Cutting a C₂₄H₁₈ hydrocarbon with four hexagons into fragments: lower bounds in the Hubbard model

The molecule is C₂₄H₁₈, with the SMILES C=Cc1cc2ccccc2c2cc(C=Cc3ccccc3)ccc12. Its 24 carbons, numbered in that order, have one π orbital each, and the 27 bonds are 1–2–…–21, 22–23–24, 3–24, 5–10, 11–24, 13–22 and 16–21. The Hamiltonian is H = −t Σ hᵢⱼ + U Σ nᵢ↑nᵢ↓, where hᵢⱼ = Σσ (c†ᵢσ cⱼσ + h.c.) hops along a bond. Here t = 1 and U = 12, so energies are in units of t.

We bound E₀, the lowest energy of this finite lattice model with 24 π electrons, using interacting pieces of at most six atoms.

Bounds are rounded outwards (lower ones down, upper ones up, after a tiny safety margin that can shift even round values). Gaps and percentages come from the printed numbers.

From above, the best determinant found, which breaks spin symmetry with |n↑ − n↓| up to 0.99, gives −4.457 and a matrix-product state of bond dimension 300 gives E₀ ≤ −5.906, with a hopping energy of −11.5. For a lower bound, put xᵢ = nᵢ − 1 and qᵢ = xᵢ²/2. Since Σxᵢ = 0, the on-site terms equal 12Σqᵢ. If H is cut into pieces, E₀ is at least the sum of their lowest eigenvalues, each taken over all electron numbers N and spins S (Anderson's bound).

Start with the bonds. Each term is shared equally among those of the 27 pieces that contain it. Like pieces share a row.

piece | how many | N, S | energy ≥
−h₁₂ + 12q₁ + 6q₂ | 1 | 2, 0 | −0.4245
−h₂₃ + 6q₂ + 4q₃ | 13 | 2, 0 | −0.7016
−h₃,₂₄ + 4(q₃ + q₂₄) | 4 | 2, 0 | −0.8285
−h₆₇ + 6(q₆ + q₇) | 9 | 2, 0 | −0.6056

So E₀ ≥ −0.4245 − 13×0.7016 − 4×0.8285 − 9×0.6056 = −18.3097. The pieces' ground states disagree: ⟨q₂⟩ is 0.022 in {1, 2} but 0.055 in {2, 3} (the symmetry-averaged trial state has 0.018). Moving a little of a term to the piece where it contributes the higher energy raises the sum.

The next table tunes the shares, then adds a free-electron piece that spans the whole graph (its minimum is −Σ|one-electron levels|), and then lets overlapping pieces trade terms Sᵢ·Sⱼ, xᵢxⱼ and longer hops that cancel in the sum. A piece that lies inside a larger one is dropped. A linking piece is a bond that those rings miss, with its neighbours if that makes at most six.

pieces | how many | atoms in each | equal | tuned | free piece | trades | gap/hopping energy | seconds
bonds | 27 | 2 | −18.31 | −18.01 | −17.86 | −17.86 | 104% | 4.0
stars (an atom and its neighbours) | 23 | 3–4 | −9.94 | −7.31 | −7.31 | −7.21 | 11% | 15
connected triples | 37 | 3 | −11.02 | −8.62 | −8.62 | −8.58 | 23% | 19
hexagons with linking pieces | 8 | 4–6 | −8.26 | −7.21 | −7.21 | −7.14 | 11% | 38
connected sets of four | 58 | 4 | −10.41 | −6.99 | −6.99 | −6.73 | 7.2% | 140
bonds with all their neighbours | 26 | 4–6 | −9.33 | −6.64 | −6.64 | −6.46 | 4.8% | 82

For the bonds with all their neighbours, the three steps remove 79%, 0% and 5% of the equal shares' gap. The connected sets of four end above the hexagons with linking pieces, although the latter have up to six atoms.

Here is a whole certificate on the hexagons with linking pieces, with the shares from the column “tuned” rounded. A piece's slack is its mean in the trial state less its bound.

piece | copies | N, S | energy ≥ | slack
−(h₁₂ + h₂₃) − 0.5h₃₄ − 0.8h₃,₂₄ + 12(q₁ + q₂) + 12.2q₃ + 2.2q₂₄ | 1 | 5, 1/2 | −0.861 | 0.131
−0.5(h₃₄ + h₁₁,₂₄) − 0.2h₃,₂₄ − (h₄₅ + h₁₀,₁₁) − 0.6h₅,₁₀ − 0.2q₃ + 12q₄ + 6.5q₅ + 8.4q₁₀ + 7.2q₁₁ + 4q₂₄ | 1 | 5, 1/2 or 7, 1/2 | −1.175 | 0.520
−(h₅₆ + h₆₇ + h₇₈ + h₈₉ + h₉,₁₀) − 0.4h₅,₁₀ + 5.5q₅ + 12(q₆ + q₇ + q₈ + q₉) + 3.6q₁₀ | 1 | 6, 0 | −1.525 | 0.252
−(h₁₁,₁₂ + h₂₂,₂₃ + h₂₃,₂₄) − 0.5(h₁₁,₂₄ + h₁₂,₁₃) − 0.4h₁₃,₂₂ + 4.8q₁₁ + 12(q₁₂ + q₂₃) − 0.2q₁₃ + 10.5q₂₂ + 5.8q₂₄ | 1 | 6, 0 | −1.279 | 0.247
−0.5(h₁₂,₁₃ + h₁₄,₁₅) − h₁₃,₁₄ − 0.6h₁₃,₂₂ + 12.2q₁₃ + 11.7q₁₄ + 0.4q₁₅ + 1.5q₂₂ | 1 | 5, 1/2 | −0.615 | 0.081
0.4q₁₄ + 0.5q₁₅ | 1 | 2, 0 or 2, 1 | −0.001 | 0.017
−0.5(h₁₄,₁₅ + h₁₆,₁₇ + h₁₆,₂₁) − h₁₅,₁₆ − 0.1q₁₄ + 11.1q₁₅ + 12.3q₁₆ + 0.9(q₁₇ + q₂₁) | 1 | 5, 1/2 | −0.581 | 0.076
−0.5(h₁₆,₁₇ + h₁₆,₂₁) − (h₁₇,₁₈ + h₁₈,₁₉ + h₁₉,₂₀ + h₂₀,₂₁) − 0.3q₁₆ + 11.1(q₁₇ + q₂₁) + 12(q₁₈ + q₁₉ + q₂₀) | 1 | 6, 0 | −1.216 | 0.024

So E₀ ≥ −0.861 − 1.175 − 1.525 − 1.279 − 0.615 − 0.001 − 0.581 − 1.216 = −7.253. The slacks add up to 1.348, which is this certificate's gap up to rounding, and 39% of that lies in the piece on {3, 4, 5, 10, 11, 24}. The best entry in the table of all the cuts gives −6.46 ≤ E₀ ≤ −5.906.